Rydberg blockade on a 14-site patch of the triangular lattice, at detuning Δ = 3

14 atoms sit on a triangular grid of spacing 1 (dots are empty):
   .   .   1   .   2
 .   .   3   4   5
   6   7   8   .   .
 9  10  11  12   .
   .   .  13  14   .
A radius of 1.3 blockades 23 pairs: 1–3, 1–4, 2–5, 3–4, 3–7, 3–8, 4–5, 4–8, 6–7, 6–9, 6–10, 7–8, 7–10, 7–11, 8–11, 8–12, 9–10, 10–11, 11–12, 11–13, 12–13, 12–14, 13–14. No such pair may be doubly excited. In units of half the Rabi frequency, H = −Σ σˣᵢ − Δk on the allowed configurations, where k counts excited atoms and Δ = 3. Bound the lowest energy E₀.

Bounds, including those on Hψ/ψ, ⟨k⟩ and the cliques' levels, are rounded outwards (lower ones down, upper ones up). Widths come from the printed bounds.

Keeping the blockade only inside the cliques {1,3,4}, {2,5}, {6,9,10}, {7,8,11}, {12,13,14} enlarges the space, which can only lower the energy. Each clique is then a superatom whose drive grows as √size, with lowest level −(3 + √(9 + 4×3))/2 > −3.792 and −(3 + √(9 + 4×2))/2 > −3.562, so E₀ ≥ −4×3.792 − 3.562 = −18.73.

Off-diagonal elements are ≤ 0, so E₀ ≥ min Hψ/ψ for any ψ > 0 (Barta). The N(k) configurations with k excitations leave at most F(k) atoms free to be excited. Take ψ = 1.26ᵏ. Then Hψ/ψ (last column) is lowest for an excited set that leaves the most free:
k | N | such a set | its free atoms | F | −k/1.26 − 3k − 1.26F ≥
0 | 1 | {} | {1…14} | 14 | −17.64
1 | 14 | {2} | {1,3,4,6…14} | 12 | −18.92
2 | 68 | {1,2} | {6…14} | 9 | −18.93
3 | 142 | {1,2,9} | {7,8,11,12,13,14} | 6 | −18.95
4 | 122 | {1,2,7,9} | {12,13,14} | 3 | −18.96
5 | 31 | {1,2,6,8,13} | {} | 0 | −18.97
So this ψ gives E₀ ≥ −18.97. From above, ψ = 2.1ᵏ weights the rows by N×4.41ᵏ ≈ 1, 61.7, 1322, 12,179, 46,144, 51,708. The unrounded weights give ⟨k⟩ ≥ 4.3293, so E₀ ≤ −(3 + 2/2.1)⟨k⟩ ≤ −17.11.

Now let ψ be any function of k. Barta gives E₀ ≥ −18.96 if every ratio r(k) = ψ(k+1)/ψ(k) has F(k)r(k) ≤ 18.96 − 3k − k/r(k−1). Rounding each down:
  r(0) = 18.96/14 → 1.354
  r(1) = (18.96 − 3 − 1/1.354)/12 → 1.268
  r(2) = (18.96 − 6 − 2/1.268)/9 → 1.264
  r(3) = (18.96 − 9 − 3/1.264)/6 → 1.264
  r(4) = (18.96 − 12 − 4/1.264)/3 → 1.265
and finally 18.96 − 15 − 5/1.265 ≈ 0.0074 ≥ 0. This is a tridiagonal eigenproblem with squared off-diagonals (k+1)F(k) = 14, 24, 27, 24, 15. Rayleigh's upper bound replaces F(k) by its mean (k+1)N(k+1)/N(k), giving 14, 2²×68/14 ≈ 19.4, 3²×142/68 ≈ 18.8, 4²×122/142 ≈ 13.7, 5²×31/122 ≈ 6.35.

Or each excited atom brings its own factor:
atoms | neighbours | factor | true occupation ≈
2 | 2: {5} | 1.78 | 0.51
1 | 1: {3,4} | 1.26 | 0.79
5 | 5: {2,4} | 1.78 | 0.35
9 | 9: {6,10} | 1.26 | 0.57
14 | 14: {12,13} | 1.26 | 0.62
6 | 6: {7,9,10} | 1.26 | 0.19
13 | 13: {11,12,14} | 1.26 | 0.21
3 | 3: {1,4,7,8} | 1.26 | 0.04
4 | 4: {1,3,5,8} | 1.26 | 0.05
10 | 10: {6,7,9,11} | 1.26 | 0.09
12 | 12: {8,11,13,14} | 1.26 | 0.04
7 | 7: {3,6,8,10,11} | 1.26 | 0.21
8 | 8: {3,4,7,11,12} | 1.26 | 0.42
11 | 11: {7,8,10,12,13} | 1.26 | 0.22
Of the 378 configurations, none is worse than the first of these three:
  {3,5,9,11,14} excited, none free: −15 − 4/1.26 − 1/1.78 ≥ −18.737
  {3,5,6,11,14} excited, none free: −15 − 4/1.26 − 1/1.78 ≥ −18.737
  {2,4,9,11,14} excited, none free: −15 − 1/1.78 − 4/1.26 ≥ −18.737
So E₀ ≥ −18.737, against −18.97 with one factor.

Barta's and Rayleigh's bounds, each optimized separately, with parameters counted after symmetry and widths relative to the 2.7437 that driving provably gains below −15:
  ψ(k), from the two tridiagonal eigenvalues (5 parameters): [−18.9563, −17.1563], 66%
  a factor per excited atom (14 parameters): [−18.7268, −17.6429], 40%
  × a function of k (18 parameters): [−18.6820, −17.6447], 38%
  × a factor per free atom (28 parameters, 0.1 s): [−18.0269, −17.7278], 11%
  × pair factors at distance 2 in the blockade graph (47 parameters, 0.2 s): [−17.9355, −17.7312], 7.4%
  eigenvector (all 378 configurations): [−17.7438, −17.7437]

Eigenvectors also give E₀ ≥ −16.6764 at Δ = 2.75 and −18.8307 at 3.25. By concavity in Δ, the ground state's ⟨k⟩ lies between 4(17.7437 − 16.6764) = 4.2692 and 4(18.8307 − 17.7437) = 4.348. So a measurement finds one of the 31 maximum independent sets with probability ≥ ⟨k⟩ − 4 ≥ 0.2692 (numerically 0.48).